H in a harmonic well and in an electric field of 0.8: a lower bound from the local energy, built term by term

An electron moves at distance r from a nucleus of charge 1 fixed at the origin. A harmonic trap centred on the origin has frequency 0.4 along z and 0 across. An electric field of 0.8 is parallel to z. E is the ground-state energy. In atomic units
  H = −∇²/2 + V, with V = −1/r + 4z/5 + 2z²/25.
A large variational calculation gives E ≈ −1.938975 (computed). The task is to prove a lower bound without a basis set.

The configurations are |z| ≤ r. The lowest state is unique and has no nodes, so it is a function of r and z. With Δ = ∇²,
  |∇r|² = 1, |∇z|² = 1, ∇r·∇z = z/r, Δr = 2/r, Δz = 0.

The local energy of φ = exp(−S) is
  W = Hφ/φ = V + ΔS/2 − |∇S|²/2.
For any state ψ of this form, integration by parts gives ⟨ψ|H − W|ψ⟩ = ∫|∇ψ − ψ∇φ/φ|²/2 ≥ 0, so E ≥ inf W (Barta's inequality). Here S must be finite inside the region. It may have cusps, but no kink across a surface, which would add a delta function to W. W is concave in the coefficients of S, so optimizing them is a convex problem with one constraint for each configuration, and only a few constraints are active. Adding a multiple of f to S changes W at the rate Δf/2 − ∇S·∇f. It can raise the best bound by at most its coefficient times the sum of these rates, weighted by the active constraints' Lagrange multipliers. Limits are for ε → 0⁺. Where W diverges, the constraint is that its leading coefficient is not negative, and the rates are those of that coefficient. The rates use the printed coefficients. Multipliers and optimized values are only computed. The multipliers add up to 1, apart from those where W diverges, and negligible ones are left out. “Proved” means that W ≥ the bound, with its denominators cleared, was verified rigorously for all configurations by Bernstein subdivision. Proved bounds are rounded down, and the gaps and their percentages come from the bounds and E as printed.

Start with S = αr + βz, for which
  W = (α − 1)/r − α²/2 − β²/2 − αβz/r + 4z/5 + 2z²/25.
With β = 0 and α = 1, E ≥ −2.51 is proved, which leaves a gap of 0.57 to the computed E.
At the optimum, the active constraints are:
  (1) r = 1/ε + 5, z = −5 (far away, at 90° to +z): W → −α²/2 − β²/2 − 2, multiplier 1
  (2) r = ε, z = 0 (at the origin, at 90° to +z): εW → α − 1, multiplier 1
Constraint (1) lies on r = 1/ε + ℓ, z = −ℓ for some ℓ, where
  W → −α²/2 − β²/2 − 4ℓ/5 + 2ℓ²/25.

Each new term comes from a scan of simple ones, with constants sized from the variational wave function. Every candidate in turn is added, with all the coefficients roughly optimized, and one is picked by how much of the gap it closes, with a penalty for a long Δf. The other candidates shown are sampled afterwards, favouring those that gain, but leaving out any that beat it or nearly tie. Pairs of the candidates shown are tried too, though some may be skipped. A pair is kept only if it looks clearly better than those tried that include the term picked and have no tiny coefficient. The search also tries dropping a term that it added earlier, or changing any constant in it. These tries are reported only when they are adopted.

Round 1. About 30 candidates are tried for a term γf, including these:
  f = z/(20 + r²), Δf = 8r²z/(20 + r²)³ − 10z/(20 + r²)².
  f = ln(50 + r² − z²), Δf = 200/(50 + r² − z²)².
  f = r²/(5 + r), Δf = 6/(5 + r) − 6r/(5 + r)² + 2r²/(5 + r)³.
  f = z², Δf = 2.
With all the coefficients optimized again:
  f | rates at (1), (2) | weighted sum | best γ | bound
  z/(20 + r²) | 0, 0 | 0 | no gain (meaning under about 1% of what is left to gain)
  ln(50 + r² − z²) | 0, 0 | 0 | no gain
  r²/(5 + r) | −1, 0 | −1 | −0.70 | −2.14
  z² | 1, 0 | 1 | 0.11 | −2.41
Keep r²/(5 + r), so that S = αr + βz + γr²/(5 + r).
With γ = −0.7, β = 0.3 and α = 1, E ≥ −2.141 is proved, which leaves a gap of 0.20.
At the optimum, the active constraints are:
  (1) r = 6.4, z = −4.9 (at 140° to +z): multiplier 0.92
  (2) r = 6, z = −5 (at 146° to +z): multiplier 0.08
  (3) r = ε, z = 0 (at the origin, at 90° to +z): εW → α − 1, multiplier 0.021

Round 2. About 30 candidates are tried for a term δf, including these:
  f = z³/(20 + r)³, Δf = 6z/(20 + r)³ − 24z³/(r(20 + r)⁴) + 12z³/(20 + r)⁵.
  f = r² − z², Δf = 4. It makes ε²W → −2δ² at r = 1/ε, z = 0, so δ = 0.
  f = 1/(5 + r + z), Δf = −2/(r(5 + r + z)²) + 4/(5 + r + z)³ + 4z/(r(5 + r + z)³).
  f = z/(20 + r)², Δf = 6z/(20 + r)⁴ − 8z/(r(20 + r)³).
  f = z².
  f = 1/(30 + r − z), Δf = −2/(r(30 + r − z)²) + 4/(30 + r − z)³ − 4z/(r(30 + r − z)³).
  f = ln(2 + r + z), Δf = 4/(r(2 + r + z)²).
The rates are left out, because not all their weighted sums are reliable.
With all the coefficients optimized again:
  f | best δ | bound
  z³/(20 + r)³ | −20 | −2.129
  1/(5 + r + z) | no gain
  z/(20 + r)² | 540 | −2.118
  z² | 0.080 | −2.063
  1/(30 + r − z) | 620 | −2.118
  ln(2 + r + z) | no gain
Keep z², so that S = αr + βz + γr²/(5 + r) + δz².
With δ = 0.08, γ = −0.8, β = 1.1 and α = 1.13, E ≥ −2.068 is proved, which leaves a gap of 0.13.
At the optimum, the active constraints are:
  (1) r = 5.8, z = −4.95 (at 149° to +z): multiplier 0.96
  (2) r = 0.32, z = 0.32 (along +z): multiplier 0.04
Constraint (2) lies on r = ℓ, z = ℓ for some ℓ, where
  W = (α − 1)/ℓ + δ + 4ℓ/5 + 2ℓ²/25 + 3γ/(5 + ℓ) − 3γℓ/(5 + ℓ)² + γℓ²/(5 + ℓ)³ − (α + β + 2δℓ + 2γℓ/(5 + ℓ) − γℓ²/(5 + ℓ)²)²/2.

Round 3. About 30 candidates are tried for a term ηf, including these:
  f = rz, Δf = 4z/r. It makes ε²W → −η²/2 at r = 1/ε, z = 0, so η = 0.
  f = r² − z². It makes ε²W → −2η² at r = 1/ε, z = 0, so η = 0.
  f = 1/(30 + r − z).
  f = ln(5 + r + z), Δf = 10/(r(5 + r + z)²).
  f = r², Δf = 6. It makes ε²W → −2η² at r = 1/ε, z = 0, so η = 0.
  f = 1/(3 + r − z), Δf = −2/(r(3 + r − z)²) + 4/(3 + r − z)³ − 4z/(r(3 + r − z)³).
The rates are left out, because not all their weighted sums are reliable.
With all the coefficients optimized again:
  f | best η | bound
  1/(30 + r − z) | −250 | −2.059
  ln(5 + r + z) | −0.27 | −2.061
  1/(3 + r − z) | −9.2 | −1.981
Keep 1/(3 + r − z), so that S = αr + βz + γr²/(5 + r) + δz² + η/(3 + r − z).
With η = −9, δ = 0.18, γ = 0.28, β = 2.01 and α = 0.012, E ≥ −1.983 is proved, which leaves a gap of 0.044.
At the optimum, the active constraints are:
  (1) r = 5.15, z = −5.15 (along −z): multiplier 0.883
  (2) r = 1/ε + 2.4, z = −2.4 (far away, at 90° to +z): W → −α²/2 − αγ − β²/2 + 24βδ/5 − γ²/2 − 288δ²/25 + δ − 912/625, multiplier 0.11
  (3) r = 3.4, z = 3.4 (along +z): multiplier 0.005
  (4) r = 0.1, z = −0.1 (along −z): multiplier 0.002
Constraint (1) lies on r = ℓ, z = −ℓ for some ℓ, where
  W = (α − 1)/ℓ + δ − 4ℓ/5 + 2ℓ²/25 − η/(ℓ(3 + 2ℓ)²) + 4η/(3 + 2ℓ)³ + 3γ/(5 + ℓ) − 3γℓ/(5 + ℓ)² + γℓ²/(5 + ℓ)³ − (α − β + 2δℓ − 2η/(3 + 2ℓ)² + 2γℓ/(5 + ℓ) − γℓ²/(5 + ℓ)²)²/2.

Round 4. About 25 candidates are tried for a term ζf, including these:
  f = ln(5 + r + z).
  f = z/(100 + r²), Δf = 8r²z/(100 + r²)³ − 10z/(100 + r²)².
  f = ln(50 + r² − z²).
  f = r². It makes ε²W → −2ζ² at r = 1/ε, z = 0, so ζ = 0.
  f = r² − z². It makes ε²W → −2ζ² at r = 1/ε, z = 0, so ζ = 0.
  f = rz. It makes ε²W → −ζ²/2 at r = 1/ε, z = 0, so ζ = 0.
  f = 1/(5 + r + z).
With all the coefficients optimized again:
  f | rates at (1), (2), (3), (4) | weighted sum | best ζ | bound
  ln(5 + r + z) | 0.039, 0, −0.57, 2 | 0.036 | 1.6 | −1.945
  z/(100 + r²) | 0.0021, 0, −0.026, −0.0019 | 0.0017 | 46 | −1.944
  ln(50 + r² − z²) | 0.04, 0, 0.04, 0.04 | 0.036 | 1.4 | −1.949
  1/(5 + r + z) | −0.0078, 0, 0.050, −0.4 | −0.0074 | −7.5 | −1.948
Keep z/(100 + r²), so that S = αr + βz + γr²/(5 + r) + δz² + η/(3 + r − z) + ζz/(100 + r²).
With ζ = 47, η = −10, δ = 0.169, γ = 0.26, β = 1.645 and α = −0.037, E ≥ −1.9444 is proved, which leaves a gap of 0.0054.
At the optimum, the active constraints are:
  (1) r = 6.83, z = −4.42 (at 130° to +z): multiplier 0.5993
  (2) r = 6.6, z = −6.6 (along −z): multiplier 0.27
  (3) r = 3.24, z = −3.24 (along −z): multiplier 0.13
  (4) r = 1.3, z = 1.3 (along +z): multiplier 0.0007

Round 5. Try other constants in the term r²/(5 + r), written as r²/(k + r):
  k = 10: −1.9438
  k = 30: −1.9431
Keep k = 30, so that S = αr + βz + γr²/(30 + r) + δz² + η/(3 + r − z) + ζz/(100 + r²).
With ζ = 43, η = −11, δ = 0.1704, γ = 0.41, β = 1.7 and α = 0.06, E ≥ −1.9433 is proved, which leaves a gap of 0.0043.
At the optimum, the active constraints are:
  (1) r = 7.48, z = −4.57 (at 128° to +z): multiplier 0.515
  (2) r = 3.76, z = −3.76 (along −z): multiplier 0.24
  (3) r = 6.8, z = −6.8 (along −z): multiplier 0.22
  (4) r = 5, z = −3.5 (at 134° to +z): multiplier 0.02
  (5) r = 505, z = −5 (at 91° to +z): multiplier 0.003
  (6) r = 1.5, z = 1.5 (along +z): multiplier 0.002

Round 6. About 19 candidates are tried for a term κf, including these:
  f = z³/r, Δf = 6z/r − 6z³/r³.
  f = z/(20 + r²).
  f = ln(5 + r² − z²), Δf = 20/(5 + r² − z²)².
  f = ln(50 + r² − z²).
  f = z³/(20 + r)³.
With all the coefficients optimized again:
  f | rates at (1), (2), (3), (4), (5), (6) | weighted sum | best κ | bound
  z³/r | −2.57, −2.68, 10.7, −4.60, −0.0287, −8.13 | 0.28 | 0.0018 | −1.9428
  z/(20 + r²) | −0.0020, 0.0090, −0.0013, −0.0036, −0.0000000029, −0.11 | 0.00055 | 0.31 | −1.9430
  ln(5 + r² − z²) | −0.082, 0.4, 0.4, −0.068, −0.0019, 0.4 | 0.14 | 0.010 | −1.9425
  ln(50 + r² − z²) | −0.028, 0.04, 0.04, −0.0029, −0.0019, 0.04 | 0.0040 | 0.49 | −1.9417
  z³/(20 + r)³ | −0.00093, −0.0013, 0.0041, −0.0016, −0.00000010, −0.0014 | 0.000076 | 7.3 | −1.9428
Keep ln(50 + r² − z²), so that S = αr + βz + γr²/(30 + r) + δz² + η/(3 + r − z) + ζz/(100 + r²) + κ ln(50 + r² − z²).
With κ = 0.5, ζ = 24, η = −11, δ = 0.1824, γ = 0.45, β = 1.881 and α = 0.0213, E ≥ −1.9418 is proved, which leaves a gap of 0.0028.
At the optimum, the active constraints are:
  (1) r = 7.05, z = −4.63 (at 131° to +z): multiplier 0.542
  (2) r = 3.88, z = −3.88 (along −z): multiplier 0.26
  (3) r = 7.5, z = −6.9 (at 157° to +z): multiplier 0.19
  (4) r = 2, z = 2 (along +z): multiplier 0.005
  (5) r = 964.3, z = −4.3 (at 90° to +z): multiplier 0.003

Round 7. About 17 candidates are tried for a term νf, including these:
  f = ln(0.5 + r + z), Δf = 4/(r(1 + 2r + 2z)²).
  f = z/(2 + r)², Δf = 6z/(2 + r)⁴ − 8z/(r(2 + r)³).
  f = rz. It makes ε²W → −ν²/2 at r = 1/ε, z = 0, so ν = 0.
  f = z/(20 + r²).
  f = z³/r.
With all the coefficients optimized again:
  f | rates at (1), (2), (3), (4), (5) | weighted sum | best ν | bound
  ln(0.5 + r + z) | −0.080, 0.52, 0.052, −1.3, −0.00081 | 0.095 | 0.0042 | −1.94147
  z/(2 + r)² | −0.0017, 0.013, −0.0024, −0.039, −0.00000034 | 0.0018 | 0.39 | −1.94124
  z/(20 + r²) | −0.0015, 0.0091, −0.0015, −0.096, −0.00000034 | 0.00079 | 0.86 | −1.94138
  z³/r | −2.39, −2.41, 10.3, −11.6, −0.0313 | −0.023 | no gain
Keep z/(2 + r)², so that S = αr + βz + γr²/(30 + r) + δz² + η/(3 + r − z) + ζz/(100 + r²) + κ ln(50 + r² − z²) + νz/(2 + r)².
With ν = 0.4, κ = 0.5, ζ = 24, η = −10.3, δ = 0.1816, γ = 0.475, β = 1.863 and α = 0.007, E ≥ −1.9414 is proved, which leaves a gap of 0.0024.

In all, S = 0.007r + 1.863z + 0.475r²/(30 + r) + 0.1816z² − 10.3/(3 + r − z) + 24z/(100 + r²) + 0.5 ln(50 + r² − z²) + 0.4z/(2 + r)²
gives E ≥ −1.9414. The gap is 0.42% of the first one. Optimized, all the terms give −1.9412, and leaving out one that was added earlier would give:
  without r²/(30 + r): −1.9441
  without z²: −2.043
  without 1/(3 + r − z): −2.026
  without z/(100 + r²): −1.9456
  without ln(50 + r² − z²): −1.9430